Testing seven moments of two boson modes

The a are boson annihilation operators. Does any state have these means?
  (a) ⟨a₂²⟩ = 0.1, ⟨a₁a₂²⟩ = 0.6, ⟨a₁†a₁⟩ = 0.75, ⟨a₂†a₂⟩ = 0.3, ⟨a₂†a₁a₂⟩ = 0.25, ⟨a₁†a₁a₂²⟩ = −0.1, ⟨a₁†a₂†a₁a₂⟩ = 0.05
  (b) ⟨a₂²⟩ = −0.08, ⟨a₁a₂²⟩ = 0, ⟨a₁†a₁⟩ = 1.16, ⟨a₂†a₂⟩ = 0.56, ⟨a₂†a₁a₂⟩ = −0.12, ⟨a₁†a₁a₂²⟩ = 0, ⟨a₁†a₂†a₁a₂⟩ = 0.36
  (c) ⟨a₂²⟩ = −0.2, ⟨a₁a₂²⟩ = −0.1, ⟨a₁†a₁⟩ = 0.7, ⟨a₂†a₂⟩ = 0.3, ⟨a₂†a₁a₂⟩ = −0.3, ⟨a₁†a₁a₂²⟩ = −0.2, ⟨a₁†a₂†a₁a₂⟩ = 0
  (d) ⟨a₂²⟩ = 0.2, ⟨a₁a₂²⟩ = 0, ⟨a₁†a₁⟩ = 0.5, ⟨a₂†a₂⟩ = 0.9, ⟨a₂†a₁a₂⟩ = −0.2, ⟨a₁†a₁a₂²⟩ = 0, ⟨a₁†a₂†a₁a₂⟩ = 0.1

(a) For A = x₁·a₂ + x₂·a₁†a₂† + x₃·a₁†a₂ with real x, every state has ⟨A†A⟩ = xᵀMx ≥ 0. Here Mᵢⱼ is the real part of ⟨Oᵢ†Oⱼ⟩, for the operators O in A. The given means are real, so the adjoint of each operator has the same mean:
  M₁₁ = ⟨a₂†a₂⟩; M₁₂ = ⟨a₁a₂²⟩; M₁₃ = ⟨a₂†a₁a₂⟩
  M₂₂ = 1 + ⟨a₁†a₁⟩ + ⟨a₂†a₂⟩ + ⟨a₁†a₂†a₁a₂⟩; M₂₃ = ⟨a₂²⟩ + ⟨a₁†a₁a₂²⟩
  M₃₃ = ⟨a₂†a₂⟩ + ⟨a₁†a₂†a₁a₂⟩
With the given numbers, M = [[0.3, 0.6, 0.25], [0.6, 2.1, 0], [0.25, 0, 0.35]]. No principal 2 × 2 minor is negative. Completing squares,
  20xᵀMx = (6/7)(2x₁ + 7x₂)² + (1/7)(5x₁ + 7x₃)² − x₁².

The squared forms are independent, so a negative coefficient makes xᵀMx negative for some x, and no state has these means. For example, A = 3a₂ − 2a₁†a₂ − a₁†a₂† demands 1 + ⟨a₁†a₁⟩ + 4⟨a₂²⟩ + 14⟨a₂†a₂⟩ − 6⟨a₁a₂²⟩ − 12⟨a₂†a₁a₂⟩ + 4⟨a₁†a₁a₂²⟩ + 5⟨a₁†a₂†a₁a₂⟩ ≥ 0, but 1 + 0.75 + 4·0.1 + 14·0.3 − 6·0.6 − 12·0.25 + 4·(−0.1) + 5·0.05 = −0.4.

(b) With the given numbers, M = [[0.56, 0, −0.12], [0, 3.08, −0.08], [−0.12, −0.08, 0.92]]. Completing squares,
  25xᵀMx = (1/14)(14x₁ − 3x₃)² + (1/77)(77x₂ − 2x₃)² + (3435/154)x₃².

No square has a negative coefficient, which proves nothing by itself. But the means are those of (−1 + 2a₁† − a₂† + 3a₁†a₂† + 2a₁†² + a₂†²)|0⟩, of squared norm 25.

(c) With the given numbers, M = [[0.3, −0.1, −0.3], [−0.1, 2, −0.4], [−0.3, −0.4, 0.3]]. Completing squares,
  10xᵀMx = (1/3)(3x₁ − x₂ − 3x₃)² + (1/177)(59x₂ − 15x₃)² − (75/59)x₃².

No state has these means: A = 3a₂ + 3a₁†a₂ + a₁†a₂† demands 1 + ⟨a₁†a₁⟩ + 6⟨a₂²⟩ + 19⟨a₂†a₂⟩ + 6⟨a₁a₂²⟩ + 18⟨a₂†a₁a₂⟩ + 6⟨a₁†a₁a₂²⟩ + 10⟨a₁†a₂†a₁a₂⟩ ≥ 0, but 1 + 0.7 + 6·(−0.2) + 19·0.3 + 6·(−0.1) + 18·(−0.3) + 6·(−0.2) = −1.

(d) With the given numbers, M = [[0.9, 0, −0.2], [0, 2.5, 0.2], [−0.2, 0.2, 1]]. Completing squares,
  10xᵀMx = (1/9)(9x₁ − 2x₃)² + (1/25)(25x₂ + 2x₃)² + (2114/225)x₃².

The means pass, and are those of (−1 − 2a₂† + a₁†a₂† − a₁†² − a₂†²)|0⟩, of squared norm 10.